Making a bootstrap see the offset charge of a loop of three Josephson junctions

Superconducting islands 1 and 2 and the ground, 0, are joined by the junctions 1–0, 1–2 (flux phase π) and 2–0. A junction of the default area, 1, has capacitance C and Josephson energy 0.5, in units of e²/2C. A further capacitance 0.5C joins 2–0. H = 4(n − g)ᵀc⁻¹(n − g) + V, where c is the capacitance matrix in units of C, nⱼ = −i ∂/∂φⱼ counts Cooper pairs, with no cut-off, the offset charges are g = (0.3, 0.25), and
  V = −0.5 cos φ₁ − 0.5 cos φ₂ + 0.5 cos(φ₁ − φ₂).
Bound the ground energy E₀.

Bounds, including those on the charging energy, ε and the shift, are rounded outwards (lower ones down, upper ones up). Gaps and percentages come from the printed numbers.

Here c = [2, −1; −1, 2.5], so the charging energy at g = 0 is 2.5n₁² + 2n₁n₂ + 2n₂². With the offsets it is 2.5n₁² + 2n₁n₂ + 2n₂² − 2n₁ − 1.6n₂ + 0.5. With uⱼ = exp(iφⱼ), n − g has the same commutators as n, so squares alone can't prove more than the ground energy at g = 0. But charges are integers, which makes each of these products P nonnegative:
  n₁(n₁ − 1), n₂(n₂ − 1), (n₁ + n₂)(n₁ + n₂ − 1), (n₁ − n₂)(n₁ − n₂ − 1)

Subtracting
  0.8n₁(n₁ − 1) + 0.4n₂(n₂ − 1) + (n₁ + n₂)(n₁ + n₂ − 1)
leaves the charging energy 0.7n₁² + 0.6n₂² − 0.2n₁ − 0.2n₂ + 0.5, which is at least 0.469 for all real n. Its offset can only raise the energy, so E₀ ≥ 0.469 + min ε, where ε is the local energy of any exp F under 0.7n₁² + 0.6n₂² + V. Take
  F = 0.38 cos φ₁ + 0.41 cos φ₂ − 0.27 cos(φ₁ − φ₂)
  ∂₁F = −0.38 sin φ₁ + 0.27 sin(φ₁ − φ₂)
  ∂₂F = −0.41 sin φ₂ − 0.27 sin(φ₁ − φ₂)
  ε = −0.148355 − 0.16758 cos φ₁ − 0.18218 cos φ₂ + 0.05054 cos 2φ₁ + 0.149 cos(φ₁ − φ₂) + 0.05043 cos 2φ₂ − 0.07182 cos(2φ₁ − φ₂) − 0.06642 cos(φ₁ − 2φ₂) + 0.047385 cos(2φ₁ − 2φ₂)
A sum of squares proves ε ≥ −0.36, so E₀ ≥ 0.109. On the charge states (0, −1), (0, 0), (0, 1), (1, −1), (1, 0),
  H = [4.1, −0.25, 0, −0.25, 0; −0.25, 0.5, −0.25, 0.25, −0.25; 0, −0.25, 0.9, 0, 0.25; −0.25, 0.25, 0, 2.6, −0.25; 0, −0.25, 0.25, −0.25, 1],
and the vector (0.06, 1, 0.34, −0.08, 0.21) gives E₀ ≤ 0.326.

Level L imposes ⟨O†O⟩ ≥ 0 on products of up to L of V's exponentials, or up to L − 1 and one charge, and ⟨O†PO⟩ ≥ 0 on products of up to L − 1. The duals are checked exactly. The gap is the distance to the best upper bound, relative to the shift E₀(g) − E₀(0) ≈ 0.430.

L | free moments | lower bound without P | with P | gap | seconds
1 | 20 | −0.21 | 0.11 | 0.44 | 0.03
2 | 98 | −0.1305 | 0.2977 | 0.0057 | 0.4
3 | 248 | −0.129565 | 0.300087 | 1.2×10⁻⁴ | 7

A trial state with all |nⱼ| ≤ 15 gives E₀ ≤ 0.300140. At g = 0, the last bound without P and a similar trial state put E₀(0) in [−0.129565, −0.129549], so the shift lies in [0.429636, 0.429705]. At level 2 the heaviest term with P is about 1.1 O†PO, with P = n₁(n₁ − 1) and O ≈ 1 + 0.1u₂ − 0.1u₁⁻¹ + 0.1u₁⁻¹u₂, rounded to tenths and without any smaller terms.

kept at level 2 (selected cases) | lower bound | part of the full gain
no P | −0.1305 | 0%
only ⟨P⟩ ≥ 0 | 0.2025 | 77.8%
only single islands' P | 0.2252 | 83.1%
only P = n₁(n₁ − 1) | 0.0339 | 38.4%
only P = n₂(n₂ − 1) | −0.0404 | 21.0%
only P = (n₁ + n₂)(n₁ + n₂ − 1) | 0.1329 | 61.5%
everything | 0.2977 | 100%

The last optimum without P has ⟨n⟩ = g, and its least ⟨P⟩ is ⟨(n₁ + n₂)(n₁ + n₂ − 1)⟩ = −0.22, which no integer charge allows.

As the first offset varies, with the products P shifted to follow it:

g₁ | E₀, from level 2 and a trial state
0 | [−0.0193, −0.0176]
0.2 | [0.1538, 0.1560]
0.4 | [0.4240, 0.4307]
0.6 | [0.1611, 0.1630]
0.8 | [−0.0166, −0.0149]